Cutting a C₂₀H₁₄ hydrocarbon with four hexagons into fragments: lower bounds in the Hubbard model

The molecule is C₂₀H₁₄, with the SMILES C=CC1=CC=C2C3=CC=CC=C3C=C3C=CC(=C)C1=C32. Its 20 carbons, numbered in that order, have one π orbital each, and the 23 bonds are 1–2–…–18, 19–20, 3–19, 6–20, 7–12, 14–20 and 17–19. The Hamiltonian is H = −t Σ hᵢⱼ + U Σ nᵢ↑nᵢ↓, where hᵢⱼ = Σσ (c†ᵢσ cⱼσ + h.c.) hops along a bond. Here t = 1 and U = 8, so energies are in units of t.

We bound E₀, the lowest energy of this finite lattice model with 20 π electrons, using interacting pieces of at most six atoms.

Bounds are rounded outwards (lower ones down, upper ones up). Gaps and percentages come from the printed numbers.

From above, the best determinant found, which breaks spin symmetry with |n↑ − n↓| up to 0.97, gives −5.621 and a matrix-product state of bond dimension 300 gives E₀ ≤ −7.244, with a hopping energy of −13.8. For a lower bound, put xᵢ = nᵢ − 1 and qᵢ = xᵢ²/2. Since Σxᵢ = 0, the on-site terms equal 8Σqᵢ. If H is cut into pieces, E₀ is at least the sum of their lowest eigenvalues, each taken over all electron numbers N and spins S (Anderson's bound).

Start with the hexagons with linking pieces. A linking piece is a bond that those rings miss, with its neighbours if that makes at most six. Each term is shared equally among those of the six pieces that contain it. Like pieces share a row.

piece | how many | N, S | energy ≥
−(h₁₂ + h₂₃) − (1/2)(h₃₄ + h₃,₁₉) + 8(q₁ + q₂) + 4(q₃ + q₄) + 2q₁₉ | 1 | 5, 1/2 | −1.141
−(1/2)(h₃₄ + h₃,₁₉ + h₆,₂₀ + h₁₉,₂₀) − (h₄₅ + h₅₆) + 4(q₃ + q₄ + q₆) + 8q₅ + 2q₁₉ + (8/3)q₂₀ | 2 | 6, 0 | −1.763
−(h₆₇ + h₁₂,₁₃ + h₁₃,₁₄) − (1/2)(h₆,₂₀ + h₇,₁₂ + h₁₄,₂₀) + 4(q₆ + q₇ + q₁₂ + q₁₄) + 8q₁₃ + (8/3)q₂₀ | 1 | 6, 0 | −2.167
−(h₇₈ + h₈₉ + h₉,₁₀ + h₁₀,₁₁ + h₁₁,₁₂) − (1/2)h₇,₁₂ + 4(q₇ + q₁₂) + 8(q₈ + q₉ + q₁₀ + q₁₁) | 1 | 6, 0 | −2.133
−(1/2)(h₁₆,₁₇ + h₁₇,₁₉) − h₁₇,₁₈ + 4(q₁₆ + q₁₇) + 8q₁₈ + 2q₁₉ | 1 | 4, 1 | −0.801

So E₀ ≥ −1.141 − 2×1.763 − 2.167 − 2.133 − 0.801 = −9.768. The pieces' ground states disagree: ⟨h₁₇,₁₉⟩ is 0.57 in {16, 17, 18, 19} but 0.81 in {14, 15, 16, 17, 19, 20} (the trial state has 0.46), and ⟨q₁₉⟩ is 0.022 in {16, 17, 18, 19} but 0.078 in {14, 15, 16, 17, 19, 20} (the trial state has 0.049). Moving a little of a term to the piece where it contributes the higher energy raises the sum.

The next table tunes the shares, then adds a free-electron piece that spans the whole graph (its minimum is −Σ|one-electron levels|), and then lets overlapping pieces trade terms Sᵢ·Sⱼ, xᵢxⱼ and longer hops that cancel in the sum. A piece that lies inside a larger one is dropped.

pieces | how many | atoms in each | equal | tuned | free piece | trades | gap/hopping energy | seconds
bonds | 23 | 2 | −21.34 | −20.97 | −18.68 | −18.68 | 83% | 3.7
stars (an atom and its neighbours) | 18 | 3–4 | −11.72 | −9.15 | −9.15 | −9.07 | 13% | 6.6
connected triples | 34 | 3 | −13.31 | −11.17 | −11.17 | −11.09 | 28% | 12
hexagons with linking pieces | 6 | 4–6 | −9.77 | −9.33 | −9.33 | −9.21 | 14% | 13
connected sets of four | 59 | 4 | −12.87 | −8.89 | −8.89 | −8.58 | 9.7% | 110
bonds with all their neighbours | 21 | 4–6 | −11.18 | −8.37 | −8.37 | −8.13 | 6.4% | 100

For the bonds with all their neighbours, the three steps remove 71%, 0% and 6% of the equal shares' gap. The stars end above the hexagons with linking pieces, although the latter have up to six atoms.

Here is a whole certificate on the stars, with the shares from the column “tuned” rounded. A piece's slack is its mean in the trial state less its bound.

piece | copies | N, S | energy ≥ | slack
−h₁₂ − 0.6h₂₃ + 8q₁ + 7.5q₂ − 0.1q₃ | 1 | 3, 1/2 | −0.644 | 0.023
−0.4h₂₃ − 0.6h₃₄ − 0.5h₃,₁₉ + 0.5q₂ + 7.6q₃ + q₄ + 0.2q₁₉ | 1 | 4, 1 | −0.554 | 0.148
−0.4h₃₄ − 0.5h₄₅ − 0.1q₃ + 5.9q₄ + 1.2q₅ | 1 | 2, 0 or 4, 0 | −0.391 | 0.080
−0.5(h₃,₁₉ + h₁₉,₂₀) − 0.4h₁₇,₁₉ + 0.6q₃ + 0.2q₁₇ + 7.3q₁₉ + 0.4q₂₀ | 1 | 4, 1 | −0.516 | 0.155
−0.5h₄₅ − 0.4h₅₆ + 1.1q₄ + 5.6q₅ − 0.1q₆ | 1 | 2, 0 or 4, 0 | −0.411 | 0.088
−0.6h₅₆ − 0.5(h₆₇ + h₆,₂₀) + 1.2q₅ + 7.4q₆ + 0.2q₇ + 0.4q₂₀ | 1 | 4, 1 | −0.622 | 0.169
−0.5(h₆₇ + h₇,₁₂) − 0.7h₇₈ + 0.3q₆ + 8q₇ + 1.5q₈ − 0.1q₁₂ | 1 | 3, 1/2 or 5, 1/2 | −0.676 | 0.184
−0.5(h₆,₂₀ + h₁₄,₂₀ + h₁₉,₂₀) + 0.4q₆ + 0.1q₁₄ + 0.6q₁₉ + 7.3q₂₀ | 1 | 4, 1 | −0.594 | 0.172
−0.3h₇₈ − 0.4h₈₉ − 0.1q₇ + 5.1q₈ + 0.9q₉ | 1 | 2, 0 or 4, 0 | −0.302 | 0.077
−0.5h₇,₁₂ − 0.7(h₁₁,₁₂ + h₁₂,₁₃) − 0.1q₇ + 1.3q₁₁ + 8q₁₂ + 1.9q₁₃ | 1 | 3, 1/2 or 5, 1/2 | −0.748 | 0.186
−0.6h₈₉ − 0.5h₉,₁₀ + 1.4q₈ + 7.2q₉ − 0.1q₁₀ | 1 | 3, 1/2 | −0.472 | 0.085
−0.5h₉,₁₀ − 0.6h₁₀,₁₁ − 0.1q₉ + 7.2q₁₀ + 1.5q₁₁ | 1 | 3, 1/2 | −0.467 | 0.081
−0.4h₁₀,₁₁ − 0.3h₁₁,₁₂ + 0.9q₁₀ + 5.2q₁₁ − 0.1q₁₂ | 1 | 2, 0 or 4, 0 | −0.298 | 0.078
−0.3(h₁₂,₁₃ + h₁₃,₁₄) + 0.2q₁₂ + 4.1q₁₃ + 0.1q₁₄ | 1 | 3, 1/2 | −0.274 | 0.076
−0.7h₁₃,₁₄ − 0.6h₁₄,₁₅ − 0.5h₁₄,₂₀ + 2q₁₃ + 7.9q₁₄ + q₁₅ − 0.1q₂₀ | 1 | 4, 1 | −0.688 | 0.161
−0.4h₁₄,₁₅ − 0.5h₁₅,₁₆ − 0.1q₁₄ + 5.8q₁₅ + 1.3q₁₆ | 1 | 2, 0 or 4, 0 | −0.390 | 0.073
−0.5h₁₅,₁₆ − 0.4h₁₆,₁₇ + 1.2q₁₅ + 6q₁₆ − 0.1q₁₇ | 1 | 2, 0 or 4, 0 | −0.386 | 0.076
−0.6(h₁₆,₁₇ + h₁₇,₁₉) − h₁₇,₁₈ + 0.7q₁₆ + 7.9q₁₇ + 8q₁₈ − 0.1q₁₉ | 1 | 4, 1 | −0.812 | 0.090

So E₀ ≥ −0.644 − 0.554 − 0.391 − 0.516 − 0.411 − 0.622 − 0.676 − 0.594 − 0.302 − 0.748 − 0.472 − 0.467 − 0.298 − 0.274 − 0.688 − 0.390 − 0.386 − 0.812 = −9.245. The slacks add up to 2.002, which is this certificate's gap up to rounding, and 9% of that lies in the piece on {7, 11, 12, 13}. The best entry in the table of all the cuts gives −8.13 ≤ E₀ ≤ −7.244.